The transverse-field Ising model on a polyhedron of 8 triangles and 4 quadrilaterals, at Γ = 1

With Pauli matrices on 10 sites, H = C − Γ Σ Xᵢ and C = Σ J ZᵢZⱼ over 20 bonds:
J = 1 on the path 1–2–…–10, 1–5, 1–7, 2–5, 2–7, 3–8, 4–8, 4–9, 4–10, 5–7, 6–10, 8–10
Bound the lowest energy E₀.

Bounds are rounded outwards (lower ones down, upper ones up), and the values g(b) are rounded down before they are summed. Errors come from the printed bounds.

C is least, −12, in 2 configurations, such as {1,2,4,6,8} down, which frustrates 1–2, 4–8, 5–7, 9–10. So −12 − 10×1 = −22 ≤ E₀ ≤ −12. Give each site half of its bonds' energy, of size at most ½Σ|J|. Xᵢ anticommutes with that, so E₀ ≥ −4×√(1² + 1.5²) − 2×√(1² + 2²) − 4×√(1² + 2.5²) ≥ −22.454. That ignores frustration. Sharing out only 0.35C, and bounding the rest by C's minimum, E₀ ≥ −0.65×12 − 4×√(1² + 0.525²) − 2×√(1² + 0.7²) − 4×√(1² + 0.875²) ≥ −20.075.

No off-diagonal element is positive, so E₀ ≥ min Hψ/ψ over configurations, for any ψ > 0 (Barta). Take ψ = r^(C/2) with r = 0.73. If flipping site i raises C by 2bᵢ, then Hψ/ψ = Σ g(bᵢ) with g(b) = −b/2 − 0.73ᵇ, which is at least −2.708 at b = 5, −2.284 at 4, −1.89 at 3, −1.533 at 2, −1.23 at 1, −1 at 0, −0.87 at −1, −0.877 at −2, −1.071 at −3, −1.522 at −4, −2.324 at −5. The worst configuration at each value of C:
C | configurations | down spins of the worst | Hψ/ψ
−12 | 2 | {1,2,4,6,8} | 6g(3) + 2g(2) + 2g(1) ≥ −16.866
−10 | 4 | {2,4,6,8} | g(4) + 4g(3) + g(2) + 3g(1) + g(−1) ≥ −15.937
−8 | 22 | {2,4,6,8,9} | 2g(4) + 2g(3) + 4g(1) + 2g(−1) ≥ −15.008
−6 | 84 | {1,2,4,6} | g(5) + 2g(3) + g(2) + 3g(1) + g(0) + g(−1) + g(−3) ≥ −14.652
−4 | 158 | {2,4,6} | g(5) + g(4) + g(3) + 2g(1) + g(0) + 3g(−1) + g(−3) ≥ −14.023
−2 | 192 | {3,5,7} | 3g(3) + g(2) + 2g(1) + 2g(−1) + g(−3) + g(−4) ≥ −13.996
0 | 188 | {1,3,5,7} | g(4) + g(3) + 3g(1) + 3g(−1) + g(−3) + g(−4) ≥ −13.067
2 | 152 | {2,4} | g(5) + g(4) + g(1) + 3g(−1) + g(−2) + 3g(−3) ≥ −12.922
4 | 88 | {1,2,6} | g(3) + g(2) + 3g(1) + g(−1) + g(−2) + g(−3) + 2g(−5) ≥ −14.579
6 | 52 | {2,6} | g(4) + g(3) + 4g(−1) + g(−2) + g(−3) + 2g(−5) ≥ −14.25
8 | 46 | {1,6} | 2g(3) + 2g(−1) + 2g(−2) + 2g(−3) + 2g(−5) ≥ −14.064
10 | 20 | {1,2} | g(2) + g(1) + 3g(−1) + 2g(−3) + g(−4) + 2g(−5) ≥ −13.685
12 | 6 | {2} | g(4) + 2g(−1) + 4g(−3) + g(−4) + 2g(−5) ≥ −14.478
14 | 8 | {1} | g(3) + g(−2) + 5g(−3) + g(−4) + 2g(−5) ≥ −14.292
20 | 2 | {} | 4g(−3) + 2g(−4) + 4g(−5) ≥ −16.624
So Barta's bound is E₀ ≥ −16.866.

The eigenvector certifies −14.48272 ≤ E₀ ≤ −14.48271. It has mean X ≈ 0.51, and weight ≈ 0.46 on the 2 minima of C. Optimized Barta and Rayleigh bounds, with sizes counted after symmetry, and errors from that upper end relative to the 2.48271 that it gains below −12:
  log ψ ∝ C (1 parameter): −16.845 (95.1%) and −13.858 (25%)
  a weight per bond (7 parameters): −15.153 (27%) and −14.259 (9.0%)
  + ZᵢZⱼ at distance 2 (14 parameters): −14.775 (12%) and −14.428 (2.2%)
  + all ZᵢZⱼ (18 parameters): −14.716 (9.4%) and −14.438 (1.8%)
  + any function of each bᵢ (25 parameters): −14.603 (4.8%) and −14.459 (0.96%)
Minimizing ⟨H⟩ subject only to ⟨O†O⟩ ≥ 0 needs no enumeration. It gives −14.913 (17%; 58 moments) with O spanned by 1 and single Paulis, −14.913 (17%; 142 moments) with bond ZZ too and −14.518 (1.4%; 961 moments, 0.6 s) with all bond strings.

The two simple lower bounds at other fields, each retuned, with wC shared out among the sites and the rest bounded by C's minimum:
Γ | w | anticommutation ≥ | r | Barta ≥ | E₀ ≤
0.25 | 0.1 | −14.03 | 0.545 | −12.67 | −12.15
3 | 1 | −36.25 | 0.8673 | −33.47 | −31.41
10 | 1 | −102.08 | 0.9533 | −101.23 | −100.46